Choosing operators to bound the splitting between two spin states: 6 electrons in 5 orbitals of dinitrogen trioxide with its O1–N2 bond stretched to 2.95 Å

Dinitrogen trioxide (N₂O₃, SMILES O=N[N+](=O)[O-], with its heavy atoms numbered from the left), with its O1–N2 bond stretched from 1.16 to 2.95 Å. It lies in the xy plane. Bond lengths in Å: N2–N3 1.65. We keep 6 electrons in 5 atom-centred combinations of RHF/6-31G orbitals, and freeze the other 32. They are 1 = p(N2→N3), 2 = sp(N3→N2), 3 = p(N2), 4 = pz(O1), 5 = p(O1).

Let a_p and b_p remove an up and a down electron from orbital p, and E_pq = a_p†a_q + b_p†b_q. Then H = Σ h_pq E_pq + ½ Σ (pq|rs) (E_pq E_rs − δ_qr E_ps) is defined by these rounded integrals, with h_pq = h_qp and (pq|rs) = (qp|rs) = (rs|pq). Any others are set to zero. That can drop small repulsion integrals, apart from their mean field, which we add to h. With that and the rounding, this H is only a model of the active space. Energies are in millihartree.
h11 = −2668, h22 = −2360, h33 = −2533, h44 = −2051, h55 = −2077, h12 = −351, h13 = 6, h15 = 6, h23 = 4, h25 = 5, h35 = 1
(11|11) = 735, (11|22) = 434, (11|33) = 637, (11|44) = 171, (11|55) = 177, (22|22) = 898, (22|33) = 355, (22|44) = 144, (22|55) = 148, (33|33) = 698, (33|44) = 181, (33|55) = 190, (44|44) = 802, (44|55) = 722, (55|55) = 802
(12|12) = 11, (13|13) = 43, (23|23) = 2, (45|45) = 40
(11|12) = 10, (11|35) = 4, (22|12) = 17, (22|15) = −2, (33|12) = 2, (33|35) = 4, (44|13) = −3, (44|15) = 3, (44|23) = −2, (44|35) = 8, (55|13) = −3, (55|15) = 3, (55|23) = −2, (55|35) = 8

Let E₁ be the lowest energy of this finite-basis H for 6 electrons with total spin 0 (sector 1), and E₂ that for 6 electrons with total spin 1 (sector 2), in the same orbitals. To bound E₂ − E₁ we need both energies from both sides. ⟨H⟩ is linear in the moments γ_pq = ⟨E_pq⟩ and Γ(pq|rs) = ⟨E_pq E_rs⟩ − δ_qr γ_ps, the spin-free one- and two-electron reduced density matrices (RDMs). As H is real, we can take the state to be real, with γ_pq = γ_qp and Γ(pq|rs) = Γ(rs|pq) = Γ(qp|sr). Minimizing ⟨H⟩ over all values of the moments that meet a chosen set of necessary conditions is a semidefinite program, and gives a lower bound (the variational 2-RDM method, or bootstrap).

Our operators are the excitations E_pq, the triplet excitations M_pq = √6 b_p†a_q, the singlet pairs S_pq = b_q a_p + b_p a_q, the triplet pairs T_pq = √6 a_q a_p, the hole pairs S† and T†, and c_p = √2 a_p and c†. The square roots only clear fractions. Averaging a state over all directions of its spin leaves γ and Γ unchanged, so we always do so, for trial states too. Then γ and Γ determine the averages of our operators' products. Normal ordering gives
⟨E_pq†E_rs⟩ = δ_pr γ_qs + Γ(qp|rs)
⟨M_pq†M_rs⟩ = 3δ_pr γ_qs − Γ(qp|rs) − 2Γ(qs|rp)
⟨S_pq†S_rs⟩ = Γ(pr|qs) + Γ(ps|qr)
⟨T_pq†T_rs⟩ = Γ(pr|qs) − Γ(ps|qr)
For holes, add 2δ_pq w_rs + 2δ_rs w_pq − δ_ps w_rq − δ_rq w_ps to each Γ(pq|rs), where w = δ − γ.

The N-representability conditions that we impose are:
- Sum rules, two for the number of electrons and one for the total spin: in sector 1, Σ γ_pp = 6, Σ_r Γ(pq|rr) = 5γ_pq and Σ_r Γ(pr|rq) = −γ_pq, and in sector 2, Σ γ_pp = 6, Σ_r Γ(pq|rr) = 5γ_pq and Σ Γ(pq|qp) = −10.
- Box bounds: 0 ≤ γ_pp ≤ 2, 0 ≤ Γ(pp|qq) ≤ 4, and any other γ is within ±1 and Γ within ±2.
- ⟨A†A⟩ ≥ 0 for each single operator A above.
- The square O†O has ⟨O†O⟩ ≥ 0 for every real combination O of the operators in a chosen basis, so that their moment matrix ⟨A†B⟩ is positive semidefinite. It has a block for each type of operator, and the constant 1 counts as type E. Complete blocks give the P (S, T), Q (S†, T†) and G (E, M) conditions.

This H is small enough to diagonalize, so we do that first. To make a trial state for each sector, we take the main kets of its exact lowest state, and optimize and round their amplitudes. Each trial state, which we don't normalize, gives an upper bound. In its kets, pq creates the singlet pair a_p†b_q† + a_q†b_p†, pp creates a_p†b_p†, and a lone p creates a_p†.
ψ₁ = 100|12 33 44⟩ + 93|22 33 44⟩ − 92|12 33 55⟩ − 87|22 33 55⟩ + 62|11 33 44⟩ − 57|11 33 55⟩ − 6|11 22 44⟩ − 6|12 35 44⟩ + 5|11 22 55⟩ − 5|11 35 44⟩ − 5|22 35 44⟩ − |25 33 44⟩
Its energy is U₁ ≈ −9514.722, and its correlation energy, counted from the determinant of its most occupied natural orbitals, is 62. The orbitals hold 0.85, 1.15, 1.99, 1.08 and 0.92 electrons, each rounded separately.

ψ₂ = 200|12 33 4 5⟩ + 187|22 33 4 5⟩ + 123|11 33 4 5⟩ − 12|11 22 4 5⟩ − 11|12 55 3 4⟩ − 8|11 55 3 4⟩ − 8|22 55 3 4⟩ − 3|33 55 2 4⟩ − 2|33 55 1 4⟩
Its energy is U₂ ≈ −9594.440, and its correlation energy, counted from the determinant of its most occupied natural orbitals, is 25. The orbitals hold 0.85, 1.15, 1.99, 1.00 and 1.00 electrons, each rounded separately. We also solve each sector with complete blocks beforehand, and use those bounds and the exact energies to decide when to stop.

Each sector's gap is its U minus its lower bound, a gain is a rise of that bound, and the window on E₂ − E₁ is the sum of the two gaps. We use one basis for both sectors. We start with the operators that come nearest to annihilating ψ₁:
Block E: E31, E32, E34, E35
Block M: M21, M31, M32, M33, M34, M35, M44, M55
Block S: S11, S15, S45
Block S†: S13†, S23†, S33†, S34†, S35†, S45†
Block T: T12, T45
Block T†: all but T14†, T15†, T24† and T25†
Block c†: c3†
The bounds are then −10929 and −11014.

At each step we look for single operators or groups of up to three that would rule out either sector's minimizer, and shortlist them by cheap estimates that use the trial states. We try each candidate by solving both sectors again, and keep the one that narrows the window most per operator. Those that we show or work through are picked afterwards: the winner, the best for each sector alone, and a sample that favours the better ones. We give each with the lowest eigenvalue that its block would have at each sector's minimizer. It can gain only where that is negative. Choices are made before rounding, and ties or very near ties are broken arbitrarily. Gains, losses and computed bounds follow from the rounded gaps, so a very small gain or loss shows as zero. Moments, matrix entries, weights and other diagnostics are each rounded from unrounded values, so they can disagree in the last digits, or show as zero when small. Numbers are computed in floating point unless they are called proved. Proved bounds are rounded outwards, and their differences come from the printed numbers. By the minimizer we mean the optimal moments, taken near their analytic centre if they aren't unique.

The dual solution is a certificate: it writes ⟨H⟩ as the bound plus nonnegative terms, such as weighted squares. A term's slack is its value in ψ, so the slacks add up to the gap and show where the bound, or ψ, falls short. In a tight certificate, an operator's square can therefore have a large weight only if the operator nearly annihilates ψ. A certificate's split into squares isn't unique, so squares that we quote in different places can come from different splits.

Step 1. The gaps are 1414 and 1420. We try 25 candidates, and show 5.
Sector 2. Slack in each block or other part of the certificate, leaving out any that rounds to zero: box bounds 443, single operators 760, M 14, S 6, S† 1, T† 196.
The minimizer in sector 2 has Γ(13|22) = −2 (0.00 in ψ₂; coefficient 0 in ⟨H⟩), Γ(12|23) = −2 (0.00 in ψ₂; coefficient 0 in ⟨H⟩), γ33 = 1 (1.99 in ψ₂), γ11 = 1.00, γ13 = 0, Γ(11|22) = 2, Γ(12|21) = −1, Γ(22|33) = 2.00 and Γ(23|32) = −1.00. For O = M21 − M23,
⟨O†O⟩ = [3γ11 − 2Γ(11|22) − Γ(12|21)] + [3γ33 − 2Γ(22|33) − Γ(23|32)] − 2[3γ13 − Γ(12|23) − 2Γ(13|22)] = 0.00 + 0.00 − 12.00 = −12.00, against 3.2 in ψ₂.
add | eigenvalue in sector 1 | in sector 2 | gain in sector 1 | in sector 2
E13 | −1.2 | −1.0 | 46 | 43
M13 | −3.6 | −3.0 | 46 | 43
M23 | −4.5 | −8.1 | 3 | 19
S11† | −4.1 | −5.7 | 86 | 98
S12†, S22† | −6.7 | −11 | 38 | 69
We keep S11†, which puts a singlet pair into p(N2→N3). The new certificate in sector 2 has S11† in the square of S11† + 0.07 S33† + …, with weight 158, and its cross terms with S11† supply all of the coefficient 43 of Γ(13|13) in ⟨H⟩.

Step 2. The gaps are 1328 and 1322. We try 26 candidates, and show 7.
Sector 1. Slack by part: box bounds 229, single operators 862, M 9, S 5, S† 222, T† 1.
Sector 1. Terms with most slack, taking at most one from each block: the square of S12† with weight 324 has 397; the square of S11† + 0.05 S33† with weight 207 has 222; the square of S55† with weight 83 has 178.
Sector 2. Terms with most slack: the square of S12† with weight 224 has 275; the square of T45† with weight 98 has 195.
The minimizer in sector 2 has Γ(12|22) = −2 (0.57 in ψ₂; coefficient 34 in ⟨H⟩, counting every term with this moment), γ11 = 1.00, γ12 = 1, γ22 = 2.00, Γ(11|22) = 2, Γ(12|21) = −1 and Γ(22|22) = 2.00. For O = M21 − M22,
⟨O†O⟩ = [3γ11 − 2Γ(11|22) − Γ(12|21)] + [3γ22 − 3Γ(22|22)] − 2[3γ12 − 3Γ(12|22)] = 0.00 + 0.00 − 18.00 = −18.00, against 0.3 in ψ₂.
add | eigenvalue 1 | eigenvalue 2 | gain 1 | gain 2
E12, E21, E33 | −3.3 | −4.4 | 87 | 140
M12 | −4.4 | −6.4 | 17 | 28
M22 | −7.1 | −12 | 33 | 55
S12† | −2.6 | −4.2 | 14 | 9
S55† | −1.4 | −0.46 | 38 | 10
T34 | −1.9 | −1.9 | 41 | 46
c1†, c2†, c5† | −1.3 | −1.7 | 71 | 112
We keep M22, which flips the spin in sp(N3→N2).

Step 3. The gaps are 1295 and 1267. We try 28 candidates, and show 6.
Sector 2. The off-diagonal moments that lower the minimizer's energy most, relative to ψ₂, are Γ(45|45) = −2 (0.00 in ψ₂; coefficient 40 in ⟨H⟩) and Γ(11|12) = −1.99 (0.38 in ψ₂; coefficient 20 in ⟨H⟩).
The minimizer in sector 2 has Γ(11|12) = −1.99 (0.38 in ψ₂; coefficient 20 in ⟨H⟩), γ11 = 1.00, γ12 = 1, γ22 = 1.99, Γ(11|11) = 0.01, Γ(11|22) = 1.99 and Γ(12|21) = −0.99. For O = S11† + S12†,
⟨O†O⟩ = [4 − 4γ11 + 2Γ(11|11)] + [2 − γ11 − γ22 + Γ(11|22) + Γ(12|21)] + 2[2Γ(11|12) − 2γ12] = 0.02 + 0.01 − 11.96 = −11.93, against less than 0.1 in ψ₂.
add | eigenvalue 1 | eigenvalue 2 | gain 1 | gain 2
M12 | −5.4 | −5.8 | 38 | 44
M54 | −1.9 | −1.9 | 41 | 20
S22 | −2.6 | −2.5 | 19 | 18
S12† | −2.8 | −6.3 | 71 | 64
T25† | −4.1 | −5.8 | 36 | 42
c1†, c2†, c5† | −1.3 | −1.6 | 69 | 103
We keep S12†, which puts a singlet pair into p(N2→N3) and sp(N3→N2). The operator S12† + 0.9 S11† puts an electron into the bonding combination of sp(N3→N2) and p(N2→N3), φ2 + 0.9φ1 (where φ_p is orbital p), which already holds 1.97 electrons. So its square averages to only 0.030 in ψ₁, against 1.2 for S12† alone. The new certificate in sector 1 has S12† in the square of S12† + 0.47 S11† + …, with weight 353, and its cross terms with S12† supply −660 of the coefficient −702 of γ12 in ⟨H⟩.

Step 4. The gaps are 1224 and 1203. We try 24 candidates, and show 7.
The minimizer in sector 1 has Γ(35|44) = −2 (−0.13 in ψ₁; coefficient 16 in ⟨H⟩), Γ(33|44) = 2.00, Γ(34|43) = −1.00, Γ(34|45) = 1, Γ(44|55) = 0.00 and Γ(45|54) = 0.00. For O = S45 + 0.6 S34,
⟨O†O⟩ = [Γ(44|55) + Γ(45|54)] + 0.36[Γ(33|44) + Γ(34|43)] + 1.2[Γ(34|45) + Γ(35|44)] = 0.00 + 0.36 − 1.20 = −0.84, against 0.31 in ψ₁.
add | eigenvalue 1 | eigenvalue 2 | gain 1 | gain 2
M51 | −5.3 | −5.2 | 25 | 12
S12 | −2.0 | −1.6 | 246 | 37
S34 | −0.62 | −0.62 | 40 | 39
S44, S55 | −5.3 | −5.4 | 99 | 100
S22† | −5.7 | −5.7 | 27 | 26
S55† | −2.0 | −0.47 | 40 | 9
T25† | −3.0 | −5.8 | 35 | 41
We keep S12, which takes a singlet pair from p(N2→N3) and sp(N3→N2). The operator S12 − 1.2 S11 takes an electron from the antibonding combination of sp(N3→N2) and p(N2→N3), φ2 − 1.2φ1, which holds only 0.04 electrons. So its square averages to only 0.088 in ψ₁, against 1.2 for S12 alone. The new certificate in sector 1 has S12 in the square of S12 − 0.6 S11, with weight 110.

Step 5. The gaps are 978 and 1166. We try 25 candidates, and show 6.
Sector 1. Slack by part: box bounds 236, single operators 573, M 55, S 54, S† 59, T† 1.
The minimizer in sector 2 has Γ(11|11) = 2 (0.23 in ψ₂) and Γ(11|13) = −1 (0.00 in ψ₂; coefficient 0 in ⟨H⟩). For A = M11, B = M21 and C = M31,
⟨A†A⟩ = 3γ11 − 3Γ(11|11) = 0
⟨A†B⟩ = −3Γ(11|12) = −3, ⟨B†B⟩ = 3γ11 − 2Γ(11|22) − Γ(12|21) = 3
⟨A†C⟩ = −3Γ(11|13) = 3, ⟨B†C⟩ = −2Γ(11|23) − Γ(12|31) = 0, ⟨C†C⟩ = 3γ11 − 2Γ(11|33) − Γ(13|31) = 3
So O = A + 0.5B − 0.5C has ⟨O†O⟩ = −4.5, against 0.89 in ψ₂.
add | eigenvalue 1 | eigenvalue 2 | gain 1 | gain 2
M11 | 0 | −3.9 | 0 | 257
M25 | −7.8 | −6.5 | 20 | 10
M54 | −1.9 | −1.9 | 41 | 23
S22 | −3.3 | −3.0 | 32 | 22
S34 | −0.62 | −0.62 | 38 | 40
T34 | −1.9 | −1.9 | 41 | 46
We keep M11, which flips the spin in p(N2→N3). The operator M11 + 1.2 M21 puts an electron into the bonding combination of p(N2→N3) and sp(N3→N2), φ1 + 1.2φ2, which already holds 1.96 electrons. So its square averages to only 0.13 in ψ₂, against 1.8 for M11 alone. The new certificate in sector 2 has M11 in the square of M11 + 0.8 M21 − 0.09 M22 + …, with weight 80.

Step 6. The gaps are 978 and 909. We try 23 candidates, and show 8.
The minimizer in sector 2 has Γ(35|44) = −2 (−0.05 in ψ₂; coefficient 16 in ⟨H⟩), Γ(34|45) = 1 (0.00 in ψ₂; coefficient 0 in ⟨H⟩), Γ(44|55) = 0 (1.00 in ψ₂), Γ(33|44) = 2, Γ(34|43) = −1 and Γ(45|54) = 0. For O = T45 − 0.6 T34,
⟨O†O⟩ = [Γ(44|55) − Γ(45|54)] + 0.36[Γ(33|44) − Γ(34|43)] − 1.2[Γ(34|45) − Γ(35|44)] = 0.00 + 1.08 − 3.60 = −2.52, against 3.0 in ψ₂.
add | eigenvalue 1 | eigenvalue 2 | gain 1 | gain 2
1 | −0.37 | −0.80 | 2 | 9
E15, E22, E55 | −3.3 | −3.3 | 23 | 33
E22, E44, E51 | −3.2 | −3.5 | 55 | 65
M51 | −6.1 | −4.5 | 18 | 12
S22 | −3.3 | −3.3 | 32 | 32
S22† | −6.4 | −6.4 | 34 | 34
T34 | −1.9 | −1.9 | 41 | 43
T25† | −3.6 | −5.2 | 34 | 39
We keep T34, which takes a triplet pair from p(N2) and pz(O1).

Step 7. The gaps are 937 and 866. We try 22 candidates, and show 7.
Sector 2. Slack by part: box bounds 176, single operators 98, M 54, S 52, S† 13, T 149, T† 324.
Sector 2. Terms with most slack: the square of T45† + 0.05 T34† with weight 163 has 323; the square of T45 − 0.13 T34 with weight 73 has 149; the square of S22† with weight 206 has 96.
Sector 2. Off the diagonal, the energy is lowered most by Γ(45|45) = −2 (0.00 in ψ₂; coefficient 40 in ⟨H⟩).
The minimizer in sector 1 has Γ(23|23) = −2 (−0.02 in ψ₁; coefficient 2 in ⟨H⟩) and Γ(33|33) = 0.53 (1.99 in ψ₁). For A = S22† and B = S33†,
⟨A†A⟩ = 4 − 4γ22 + 2Γ(22|22) = 0
⟨A†B⟩ = 2Γ(23|23) = −4, ⟨B†B⟩ = 4 − 4γ33 + 2Γ(33|33) = 0.00
So O = A + B has ⟨O†O⟩ = −8.0, against 0.39 in ψ₁.
add | eigenvalue 1 | eigenvalue 2 | gain 1 | gain 2
E22 | −1.0 | −1.6 | 7 | 13
E22, E55 | −2.0 | −2.6 | 19 | 24
E44, E51, E55 | −2.9 | −2.8 | 33 | 34
M51 | −6.0 | −4.4 | 18 | 8
S22† | −6.4 | −6.3 | 34 | 35
T14 | −2.5 | −1.1 | 17 | 0
T25† | −3.6 | −4.9 | 33 | 35
We keep S22†, which puts a singlet pair into sp(N3→N2).

Step 8. The gaps are 903 and 831. We try 22 candidates, and show 6.
Sector 1. Off the diagonal, the energy is lowered most by Γ(45|45) = −2 (−0.99 in ψ₁; coefficient 40 in ⟨H⟩).
The minimizer in sector 2 has Γ(12|21) = −0.71 (0.61 in ψ₂; coefficient 11 in ⟨H⟩), Γ(12|12) = 0.00 (0.35 in ψ₂; coefficient 11 in ⟨H⟩), Γ(11|11) = 1.00, Γ(11|12) = 0.61, Γ(11|22) = 1.46, Γ(12|22) = 0.62 and Γ(22|22) = 0.46. For O = S12 − 0.8 S22 − 0.4 S11,
⟨O†O⟩ = [Γ(11|22) + Γ(12|21)] + 1.28Γ(22|22) + 0.32Γ(11|11) − 3.2Γ(12|22) − 1.6Γ(11|12) + 1.28Γ(12|12) = 0.75 + 0.59 + 0.32 − 1.98 − 0.98 + 0.00 = −1.30, against 0.01 in ψ₂.
add | eigenvalue 1 | eigenvalue 2 | gain 1 | gain 2
E22, E55 | −1.5 | −2.3 | 17 | 22
E52 | −0.47 | −0.54 | 2 | 0
M15 | −6.8 | −5.4 | 19 | 16
S22 | −0.75 | −0.78 | 58 | 58
S25 | −2.6 | −1.3 | 3 | 0
S15†, S44†, S55† | −4.5 | −4.5 | 106 | 100
We keep S22, which takes a singlet pair from sp(N3→N2). The operator S22 − 1.2 S12 takes an electron from the antibonding combination of sp(N3→N2) and p(N2→N3), φ2 − 1.2φ1, which holds only 0.04 electrons. So its square averages to only 0.092 in ψ₁, against 1.1 for S22 alone. The new certificate in sector 1 has S22 in the square of S12 − 0.57 S11 − 0.44 S22, with weight 89.

Step 9. The gaps are 845 and 773. We try 25 candidates, and show 8.
The minimizer in sector 2 has Γ(45|45) = −2 (0.00 in ψ₂; coefficient 40 in ⟨H⟩), γ44 = 1, γ55 = 1, Γ(44|44) = 0 and Γ(55|55) = 0. For O = S44† + S55†,
⟨O†O⟩ = [4 − 4γ44 + 2Γ(44|44)] + [4 − 4γ55 + 2Γ(55|55)] + 4Γ(45|45) = 0.00 + 0.00 − 8.00 = −8.00, against 0 in ψ₂.
add | eigenvalue 1 | eigenvalue 2 | gain 1 | gain 2
M15 | −7.0 | −5.4 | 20 | 18
M51 | −5.7 | −4.2 | 16 | 8
S13 | −1.7 | −1.5 | 8 | 3
S25 | −2.8 | −1.9 | 3 | 0
S55 | −3.7 | −3.7 | 20 | 20
S25† | −4.2 | −2.9 | 24 | 14
S44†, S55† | −4.0 | −4.2 | 81 | 86
T13, T35 | −2.5 | −1.6 | 8 | 5
We keep S44† and S55†. The new certificate in sector 2 has S44† in the square of S44† + 0.06 S55†, with weight 178, and its cross terms with S44† supply all of the coefficient 40 of Γ(45|45) in ⟨H⟩.

Step 10. The gaps are 764 and 687. We try 21 candidates, and show 6.
Sector 1. Terms with most slack: the square of S55† − 0.81 S44† + … with weight 84 has 551.
The minimizer in sector 1 has γ15 = −0.92 (0.00 in ψ₁; coefficient 12 in ⟨H⟩) and Γ(15|22) = 1.89 (0.00 in ψ₁; coefficient −4 in ⟨H⟩). For A = T12† and B = T25†,
⟨A†A⟩ = 6 − 3γ11 − 3γ22 + Γ(11|22) − Γ(12|21) = 0
⟨A†B⟩ = 3γ15 + Γ(12|25) − Γ(15|22) = −3.33, ⟨B†B⟩ = 6 − 3γ22 − 3γ55 + Γ(22|55) − Γ(25|52) = 1.31
So O = A + 0.8B has ⟨O†O⟩ = −4.5, against 0.87 in ψ₁.
add | eigenvalue 1 | eigenvalue 2 | gain 1 | gain 2
E33 | −1.0 | −1.0 | 0 | 1
E51, E55 | −2.3 | −2.3 | 14 | 15
M15 | −7.0 | −5.7 | 19 | 18
S14 | −0.25 | −1.7 | 0 | 0
S55 | −3.7 | −3.7 | 20 | 20
T25† | −4.0 | −5.2 | 33 | 32
We keep T25†, which puts a triplet pair into sp(N3→N2) and p(O1). To see why T23† and T25† go together, note that T23†|12 35 44⟩ = −T25†|12 33 44⟩. These kets have amplitudes −6 and 100 in ψ₁, so they cancel in T23† − 0.06 T25†. Its square averages to 0.00018 in ψ₁, against 0.0060 for T23† alone. The new certificate in sector 1 has T25† in the square of T12† − 0.53 T23† + 0.06 T25†, with weight 88.

Step 11. The gaps are 731 and 655. We try 21 candidates, and show 11.
The minimizer in sector 1 has Γ(12|25) = 2 (0.00 in ψ₁; coefficient 0 in ⟨H⟩), Γ(11|55) = 1.99 (0.78 in ψ₁), γ22 = 1.56, γ55 = 1.00, Γ(15|22) = 0.95, Γ(15|51) = −0.99 and Γ(22|22) = 1.12. For O = M15 + 0.9 M22,
⟨O†O⟩ = [3γ55 − 2Γ(11|55) − Γ(15|51)] + 0.81[3γ22 − 3Γ(22|22)] − 1.8[2Γ(12|25) + Γ(15|22)] = 0.01 + 1.07 − 8.91 = −7.83, against 3.1 in ψ₁.
add | eigenvalue 1 | eigenvalue 2 | gain 1 | gain 2
E12, E33, E52 | −2.9 | −2.8 | 54 | 54
E21, E25 | −1.6 | −1.5 | 8 | 8
E21, E25, E33 | −2.9 | −2.8 | 63 | 61
E33 | −1.0 | −0.080 | 1 | 0
M15 | −7.2 | −6.3 | 22 | 20
S14 | −1.7 | −0.79 | 4 | 0
S23 | −1.0 | −0.38 | 2 | 1
S55 | −2.8 | −2.5 | 4 | 5
S15† | −3.3 | −3.1 | 10 | 10
S24† | −1.1 | −0.73 | 1 | 0
T24† | −1.9 | −2.0 | 1 | 0
We keep M15, which moves an electron from p(O1) to p(N2→N3) and flips its spin. The new certificate in sector 1 has M15 in the square of M15 + 0.09 M11 + 0.09 M22 − 0.04 M31 + …, with weight 18, and its cross terms with M15 supply −3.3 of the coefficient −4 of Γ(15|22) in ⟨H⟩.

Step 12. The gaps are 709 and 635. We try 24 candidates, and show 5.
The minimizer in sector 2 has Γ(25|33) = −2 (−0.01 in ψ₂; coefficient 0 in ⟨H⟩), Γ(33|33) = 0.00 (1.99 in ψ₂), Γ(12|25) = 0.92 (0.00 in ψ₂; coefficient 0 in ⟨H⟩), γ22 = 1.56, γ33 = 1.00, Γ(12|21) = −1.00, Γ(12|33) = 0.99 and Γ(25|52) = −1. For O = E52 + 0.9 E33 − 0.7 E12,
⟨O†O⟩ = [γ22 + Γ(25|52)] + 0.81[γ33 + Γ(33|33)] + 0.49[γ22 + Γ(12|21)] + 1.8Γ(25|33) − 1.4Γ(12|25) − 1.26Γ(12|33) = 0.56 + 0.81 + 0.27 − 3.60 − 1.29 − 1.25 = −4.50, against 2.3 in ψ₂.
add | eigenvalue 1 | eigenvalue 2 | gain 1 | gain 2
E12, E33, E52 | −2.2 | −2.1 | 37 | 37
E15, E25, E33 | −2.6 | −2.2 | 11 | 11
E25, E33 | −2.2 | −1.7 | 9 | 9
M23 | −1.7 | −1.3 | 0 | 0
M25 | −2.7 | −2.6 | 0 | 1
We keep E12, E33 and E52. Note that E12|22 33 44⟩ = 0.5 E33|12 33 44⟩. These kets have amplitudes 93 and 100 in ψ₁, so they cancel in E12 − 0.47 E33. Its square averages to 0.85 in ψ₁, against 1.8 for E12 alone. The new certificate in sector 1 has E33 in the square of E12 − 0.82 E33 − 0.04 E52 − 0.015 E32 + …, with weight 81, and its cross terms with E33 supply 2.0 of the coefficient 8 of γ23 in ⟨H⟩.

Step 13. The gaps are 672 and 598. We try 23 candidates, and show 7.
The minimizer in sector 2 has Γ(23|44) = 0.78 (0.00 in ψ₂; coefficient −4 in ⟨H⟩), γ44 = 1, Γ(22|44) = 1.64, Γ(24|42) = −0.57, Γ(24|43) = −0.22, Γ(33|44) = 2 and Γ(34|43) = −1. For O = M34 + 0.9 M24,
⟨O†O⟩ = [3γ44 − 2Γ(33|44) − Γ(34|43)] + 0.81[3γ44 − 2Γ(22|44) − Γ(24|42)] − 1.8[2Γ(23|44) + Γ(24|43)] = 0.00 + 0.23 − 2.41 = −2.18, against 1.0 in ψ₂.
add | eigenvalue 1 | eigenvalue 2 | gain 1 | gain 2
E11, E44, E55 | −1.9 | −1.9 | 613 | 577
E21 | −0.53 | −0.54 | 54 | 55
E22 | −0.15 | −0.16 | 15 | 15
E25 | −0.52 | −0.52 | 0 | 0
E51 | −0.74 | −0.55 | 1 | 1
M24 | −0.32 | −1.2 | 0 | 0
S25, S35, S55 | −0.67 | −0.64 | 0 | 1
We keep E11, E44 and E55. The sum E44 + E55 counts the electrons in pz(O1) and p(O1) together, and that number fluctuates much less than its parts: its variance is 0.004 in ψ₁, against 1.0 for E44 alone. The new certificate in sector 1 has E44 in the square of E33 − 0.97 E44 − 0.97 E55 − 0.025 E35 + …, with weight 131, and its cross terms with E44 supply 6.3 of the coefficient 16 of Γ(35|44) in ⟨H⟩.

Step 14. The gaps are 59.0 and 20.68. We try 28 candidates, and show 8.
The minimizer in sector 1 has γ44 = 1.35 (1.08 in ψ₁), Γ(55|55) = 0.24 (0.92 in ψ₁), γ55 = 1.02 (0.92 in ψ₁), Γ(44|44) = 0.80 and Γ(44|55) = 0.82. For O = E55 + 0.8 E44 − 2,
⟨O†O⟩ = [γ55 + Γ(55|55)] + 0.64[γ44 + Γ(44|44)] + 4 + 1.6Γ(44|55) − 4γ55 − 3.2γ44 = 1.26 + 1.38 + 4.00 + 1.31 − 4.08 − 4.32 = −0.45, against 0.087 in ψ₁.
add | eigenvalue 1 | eigenvalue 2 | gain 1 | gain 2
1 | −0.12 | −0.035 | 39.6 | 10.20
E21, E22, E51 | −0.90 | −0.87 | 47.7 | 15.44
E41, E45 | 0 | −0.78 | 0.0 | 0.02
M12, M52 | −1.7 | −1.4 | 1.5 | 1.61
M51 | −0.60 | −0.85 | 0.1 | 0.05
S14 | 0 | −0.61 | 0.0 | 0.01
S33, S35 | −0.68 | −0.15 | 8.5 | 2.83
T15† | −0.41 | −0.69 | 0.5 | 0.39
We keep the constant.

Step 15. The gaps are 19.35 and 10.48. We try 27 candidates, and show 10.
The minimizer in sector 1 has Γ(12|44) = 1.84 (1.03 in ψ₁; coefficient 0 in ⟨H⟩), γ11 = 0.93, γ22 = 1.15, γ44 = 1.26, Γ(12|12) = 0.32, Γ(12|21) = 0.50 and Γ(44|44) = 1.08. For O = E44 − 0.8 E21 − 0.7 E12,
⟨O†O⟩ = [γ44 + Γ(44|44)] + 0.64[γ11 + Γ(12|21)] + 0.49[γ22 + Γ(12|21)] − 3Γ(12|44) + 1.12Γ(12|12) = 2.34 + 0.92 + 0.81 − 5.52 + 0.36 = −1.09, against 1.3 in ψ₁.
add | eigenvalue 1 | eigenvalue 2 | gain 1 | gain 2
E13 | −0.011 | −0.0072 | 0.45 | 0.24
E21 | −0.73 | −0.46 | 6.67 | 3.80
E53 | −0.11 | −0.010 | 7.52 | 1.37
M25 | −1.9 | −1.2 | 1.11 | 1.51
M45 | −0.18 | 0 | 1.01 | 0.00
M52 | −1.9 | −2.5 | 2.61 | 3.65
S14 | 0 | −0.88 | 0.00 | 0.02
S15† | −0.82 | −0.91 | 3.37 | 1.36
S24† | −0.92 | −0.00043 | 0.46 | 0.00
T15† | −1.3 | −1.2 | 1.63 | 1.63
We keep E21, which moves an electron from p(N2→N3) to sp(N3→N2). The new certificate in sector 1 has E21 in the square of E11 + 0.72 E33 + 0.47 E21 − 3.67 + …, with weight 482.

Step 16. The gaps are 12.68 and 6.68. We try 23 candidates, and show 6.
Sector 1. Slack by part: E 6.1, M 0.4, S 0.9, S† 1.5, T 2.4, T† 1.4.
The minimizer in sector 1 has Γ(35|44) = −0.63 (−0.13 in ψ₁; coefficient 16 in ⟨H⟩) and Γ(33|44) = 2.36 (2.15 in ψ₁). For A = E33, B = E44, C = E55 and D = E53,
⟨A†A⟩ = γ33 + Γ(33|33) = 3.59
⟨A†B⟩ = Γ(33|44) = 2.361, ⟨B†B⟩ = γ44 + Γ(44|44) = 2.30
⟨A†C⟩ = Γ(33|55) = 1.466, ⟨B†C⟩ = Γ(44|55) = 0.258, ⟨C†C⟩ = γ55 + Γ(55|55) = 1.48
⟨A†D⟩ = Γ(33|35) = −0.35, ⟨B†D⟩ = Γ(35|44) = −0.63, ⟨C†D⟩ = γ35 + Γ(35|55) = −0.47, ⟨D†D⟩ = γ33 + Γ(35|53) = 1.22
So O = A − B − 0.9C − 0.6D has ⟨O†O⟩ = −0.21, against 0.28 in ψ₁.
add | eigenvalue 1 | eigenvalue 2 | gain 1 | gain 2
E53 | −0.11 | −0.020 | 7.95 | 2.34
M25 | −2.4 | −1.5 | 1.00 | 1.35
M51 | −0.77 | −1.1 | 1.02 | 1.68
S25 | −0.94 | −0.69 | 0.38 | 0.45
S25† | −0.63 | −0.52 | 2.44 | 2.47
T24 | −0.78 | 0.050 | 1.40 | 0.00
We keep E53, which moves an electron from p(N2) to p(O1).

Step 17. The gaps are 4.73 and 4.34. We try 23 candidates, and show 8.
The minimizer in sector 2 has Γ(12|52) = −0.34 (0.00 in ψ₂; coefficient 0 in ⟨H⟩) and Γ(12|51) = −0.70 (0.00 in ψ₂; coefficient 0 in ⟨H⟩). For A = S22†, B = S15† and C = S12†,
⟨A†A⟩ = 4 − 4γ22 + 2Γ(22|22) = 0.45
⟨A†B⟩ = 2Γ(12|52) = −0.68, ⟨B†B⟩ = 2 − γ11 − γ55 + Γ(11|55) + Γ(15|51) = 0.58
⟨A†C⟩ = −2γ12 + 2Γ(12|22) = −0.75, ⟨B†C⟩ = −γ25 + Γ(11|25) + Γ(12|51) = −0.46, ⟨C†C⟩ = 2 − γ11 − γ22 + Γ(11|22) + Γ(12|21) = 1.23
So O = A + 0.8B + 0.6C has ⟨O†O⟩ = −1.2, against 0.36 in ψ₂.
add | eigenvalue 1 | eigenvalue 2 | gain 1 | gain 2
E22, E25 | −0.58 | −0.47 | 3.00 | 2.92
E25 | −0.33 | −0.21 | 3.00 | 2.92
E51 | −0.27 | −0.72 | 1.32 | 1.64
M52 | −2.7 | −1.7 | 2.74 | 2.83
S25 | −0.56 | −0.56 | 0.90 | 0.98
S15† | −0.59 | −0.72 | 1.15 | 1.22
T24 | −0.76 | 0.010 | 1.18 | 0.00
T15† | −0.92 | −1.1 | 1.45 | 1.78
We keep E25, which moves an electron from p(O1) to sp(N3→N2).

With 22 operators added, the gaps are 1.732 and 1.415. We stop here to keep the program small. Complete blocks would leave 0.387 and 0.127. This is what each of the earlier choices is now worth:
operators | loss in sector 1 if removed | in sector 2
S11† | 86.7 | 84.9
M22 | 0.000 | 4.99
S12† | 9.43 | 5.83
S12 | 0.154 | 0.063
M11 | 0.000 | 5.39
T34 | 0.000 | 0.000
S22† | 11.64 | 7.89
S22 | 0.717 | 0.697
S44†, S55† | 80.1 | 80.1
T25† | 10.93 | 10.48
M15 | 4.37 | 4.07
E12, E33, E52 | 22.83 | 13.00
E11, E44, E55 | 589 | 515
1 | 38.6 | 10.40
E21 | 6.07 | 2.22
E53 | 9.10 | 3.17

The sum-of-squares certificate for the conditions that we chose, rounded to rational numbers and verified in exact arithmetic, proves E₁ ≥ −9516.454. These are some of its main squares:
weight | operator | slack
598 | E44 + E55 + 0.4 E33 − 3.14 + … | 0.26
392 | E11 + 0.59 E33 + 0.45 E21 − 2.15 + … | 0.07
76 | S12† + 0.84 S22† + 0.51 S11† − 0.09 S13† + … | 0.01
46 | M11 + 0.65 M22 + 0.54 M21 − 0.22 M33 + … | 0.13

The sum-of-squares certificate for the conditions that we chose, rounded to rational numbers and verified in exact arithmetic, proves E₂ ≥ −9595.855. These are some of its main squares:
weight | operator | slack
384 | E11 + 0.56 E33 + 0.46 E21 − 2.13 + … | 0.04
77 | S12† + 0.8 S22† + 0.54 S11† − 0.04 S23† + … | 0.002
53 | M11 + 0.65 M22 + 0.56 M21 + 0.15 M33 + … | 0.11
22 | S12 − 0.81 S22 − 0.4 S11 | 0.13

With the trial states, we have proved −9516.454 ≤ E₁ ≤ −9514.721 and −9595.855 ≤ E₂ ≤ −9594.439, and so −81.134 ≤ E₂ − E₁ ≤ −77.985. In particular, sector 2 is the lower. This holds for this rounded H, and is not a bound for the real molecule. Our earlier diagonalization gave E₂ − E₁ ≈ −79.607.